Three-photon Rabi model with a Kerr term: can a converged truncation be trusted?

A doublet (σz = ±1, σ₊ = σ₋† = |↑⟩⟨↓|) couples to an untruncated oscillator a. In units of a's quantum,
H = a†a + 0.5σz + 0.00375a†²a² + 0.05(a³ + a†³)(σ₊ + σ₋).
Among the states that H connects to |0,↓⟩ (no quanta), the lowest level seems to settle when a few are kept. Is that plateau the sector's ground energy?

Bounds are rounded outwards (lower ones down, upper ones up). Gaps and percentages come from the printed numbers, and the percentage for the plateau is rounded up.

a³σ₊ annihilates |0,↓⟩, and a†³σ₊ and a†³σ₋ alternately generate |0,↓⟩, |3,↑⟩, |6,↓⟩, |9,↑⟩, |12,↓⟩, …. In this chain d(n) = ⟨n|H|n⟩ and β(n) = ⟨n−1|H|n⟩², counting sites from 0.
|6j,↓⟩: d(2j) = 6j − 0.5 + 0.00375(6j)(6j−1) = 0.135j² + 5.9775j − 0.5, β(2j) = 0.0025(6j)(6j−1)(6j−2).
|6j+3,↑⟩: d(2j+1) = (6j+3) + 0.5 + 0.00375(6j+3)(6j+2) = 0.135j² + 6.1125j + 3.5225, β(2j+1) = 0.0025(6j+3)(6j+2)(6j+1).
Thus d = −0.5, 3.5225, 5.6125, 9.77, 11.995, 16.2875, 18.6475, 23.075, … and β = 0, 0.015, 0.3, 1.26, 3.3, 6.825, 12.24, 19.95, ….

Cut after sites 1, 2, 3, 4, 6 and 8, the chain gives the upper bounds −0.50372557, −0.50377147, −0.50377242, −0.50377245, −0.50377245 and −0.50377245.

Further along, a flat wave of alternating sign has about this energy:
n | (d(n) + d(n+1))/2 | β(n+1) | β(n+2) | mean d minus both √β
2 | 7.69125 | 1.26 | 3.3 | 4.75
4 | 14.14125 | 6.825 | 12.24 | 8.03
10 | 35.11125 | 81.84 | 107.1 | 15.7
20 | 75.46125 | 595.665 | 686.4 | 24.9
40 | 176.41125 | 4539.315 | 4882.5 | 39.2
100 | 641.26125 | 68858.265 | 70930.8 | 113
200 | 1956.01125 | 545416.515 | 553611.3 | 473
400 | 6610.51125 | 4341633.015 | 4374222.3 | 2435

For any weight q > 0, a link can lower the energy by at most qψ(n)² + (β/q)ψ(n−1)², by a completed square. So H ≥ diag R, with R(n) = d(n) − q(n) − β(n+1)/q(n+1) and q(0) = 0. The weights q(2j) = 0.0025(6j)(6j−1) and q(2j+1) = 0.0025(6j+3)(6j+2) give
R(2j) = 0.135j² + 5.9775j − 0.5 − 0.0025(6j)(6j−1) − (6j+1) = 0.045j² − 0.0075j − 1.5,
R(2j+1) = 0.135j² + 6.1125j + 3.5225 − 0.0025(6j+3)(6j+2) − (6j+4) = 0.045j² + 0.0375j − 0.4925.
So the lowest energy is E ≥ R(0) = −1.5.

Now keep up to 10 sites exact. Beyond site 9, R(n) ≥ R(10) = −0.4125 ≥ x = −0.50379, so there the pivots of H − x, eliminated inwards by p(n) = d(n) − x − β(n+1)/p(n+1), are at least q(n). From q(10) = 2.175, rounding down:
p(9): 30.63629 − 60.9/2.175 → 2.63629
p(8): 26.07379 − 43.875/2.63629 → 9.43108
p(7): 23.57879 − 30.36/9.43108 → 20.35964
p(6): 19.15129 − 19.95/20.35964 → 18.17141
p(5): 16.79129 − 12.24/18.17141 → 16.1177
p(4): 12.49879 − 6.825/16.1177 → 12.07534
p(3): 10.27379 − 3.3/12.07534 → 10.0005
p(2): 6.11629 − 1.26/10.0005 → 5.99029
p(1): 4.02629 − 0.3/5.99029 → 3.9762
p(0): 0.00379 − 0.015/3.9762 → 0.00001
All are positive, so E ≥ −0.50379. Each row below is a separate certificate, whose pivots keep more digits than the worked ones. With S = d(0) − E ≈ 0.00377:
last site kept | lower (pivots) | upper (chain cut there) | gap/S | time
1 | −1.47 (tail) | −0.50 | 257 | 5 ms
2 | −1.45 | −0.50 | 252 | 5 ms
4 | −1.31 | −0.50 | 215 | 5 ms
5 | −1.12 (tail) | −0.50 | 164 | 4 ms
7 | −0.81 (tail) | −0.50 | 82 | 6 ms
9 | −0.5037724543 | −0.5037724542 | 2.7e-8 | 5 ms
(tail): set by the least R further out.

So the plateau is the lowest level, to within 0.0002% of S. The last trial state peaks on site 0, |0,↓⟩, with ⟨a†a⟩ ≈ 0.00289 and ⟨σz⟩ ≈ −0.998 (uncertified). The first bound is short by 26425% of S.